A local average in the attractive lattice gas on a three-dimensional net with coordination 4 and 6

The infinite net has sites A, B and C in each cell (x,y,z). The bonds are A–A(0,1,0), A–B, A–B(1,0,0), A–B(0,−1,0), A–C(0,0,−1), B–B(0,1,0), B–C, C–C(0,1,0) and their translates, where a bare letter means cell 0. Each site holds n = 0 or 1 particles. The Boltzmann weight has a factor 2^(nᵢnⱼ) for each bond and (1/4)^nᵢ for each site. Bound ⟨nᵢ⟩ on site A, averaged over the lattice's symmetries, in any periodic Gibbs state.

Bounds are rounded outwards (lower ones down, upper ones up), and the gaps between them come from the printed numbers.

Averaging over lattice symmetries keeps a state Gibbs. In a Gibbs state any finite set of free sites has Boltzmann probabilities given its boundary (the Dobrushin–Lanford–Ruelle equations), but the boundary's distribution is unknown. So any quantity's average lies between its least and greatest conditional mean, and terms that average to zero by symmetry may be added to it first. The tables give these conditional means, with one boundary state for each distinct row of means, and in each ⟨X⟩ is the wanted average.

Let site 0 = A be free, with the boundary 1 = A(0,1,0), 2 = A(0,−1,0), 3 = B, 4 = B(1,0,0), 5 = B(0,−1,0), 6 = C(0,0,−1). Take X = n₀ and Y = (n₁ + n₂ + n₃ + n₄ + n₅)/5. By symmetry ⟨X⟩ = ⟨Y⟩.
boundary | odds 0:1 | X | Y | X + (16/7)(X − Y) | X + (1/3)(X − Y)
000000 | 4:1 | 1/5 | 0 | 0.657 | 0.267
000001 | 2:1 | 1/3 | 0 | 1.095 | 0.444
000010 | 2:1 | 1/3 | 1/5 | 0.638 | 0.378
000011 | 1:1 | 1/2 | 1/5 | 1.186 | 0.600
000110 | 1:1 | 1/2 | 2/5 | 0.729 | 0.533
000111 | 1:2 | 2/3 | 2/5 | 1.276 | 0.756
001110 | 1:2 | 2/3 | 3/5 | 0.819 | 0.689
001111 | 1:4 | 4/5 | 3/5 | 1.257 | 0.867
011110 | 1:4 | 4/5 | 4/5 | 0.800 | 0.800
011111 | 1:8 | 8/9 | 4/5 | 1.092 | 0.919
111110 | 1:8 | 8/9 | 1 | 40/63 | 0.852
111111 | 1:16 | 16/17 | 1 | 0.807 | 47/51
X + (16/7)(X − Y) is least at 111110, so ⟨X⟩ ≥ 40/63. X + (1/3)(X − Y) is greatest at 111111, so ⟨X⟩ ≤ 47/51.

Using every such identity gives a linear program for the boundary states' probabilities. Each row below adds one set of free sites, which replaces any that it contains. Gaps are relative to |⟨nᵢ⟩|, which is 0.875 at the Monte Carlo estimate.
region added | unknowns | ⟨nᵢ⟩ ≥ | ⟨nᵢ⟩ ≤ | gap | time
each single site | 49 | 0.766 | 0.897 | 15% | 0.04 s
C, C(0,1,0) | 64 | 0.791 | 0.889 | 11% | 0.03 s
B(0,−1,0), A | 160 | 0.818 | 0.886 | 7.8% | 0.05 s
C(0,0,−1), A | 304 | 0.827 | 0.883 | 6.4% | 0.2 s
C, C(0,1,0), C(0,2,0) | 364 | 0.828 | 0.883 | 6.3% | 0.2 s
C(0,−1,−1), C(0,0,−1), A | 732 | 0.835 | 0.882 | 5.4% | 1 s
C(0,−1,−1), C(0,0,−1), C(0,1,−1), A | 680 | 0.836 | 0.882 | 5.3% | 0.7 s
C(0,−1,−1), B(0,0,−1), C(0,0,−1), C(0,1,−1), A | 1,240 | 0.837 | 0.882 | 5.1% | 2 s

In row 6, the range is [0.235, 0.929] from one region and its own symmetries alone, [0.762, 0.891] with identities between single sites and [0.826, 0.883] with those between pairs. The largest shifts, in total variation, that each neighbour alone can cause in a site's distribution sum to as much as 6×1/6 = 1.00, so Dobrushin's criterion does not apply. With the weight 2^(nᵢnⱼ) changed to w^(nᵢnⱼ), row 6 gives [0.262, 0.268] at w = 5/4, [0.385, 0.402] at w = 3/2, [0.993, 0.994] at w = 3 and [0.999, 1.000] at w = 5.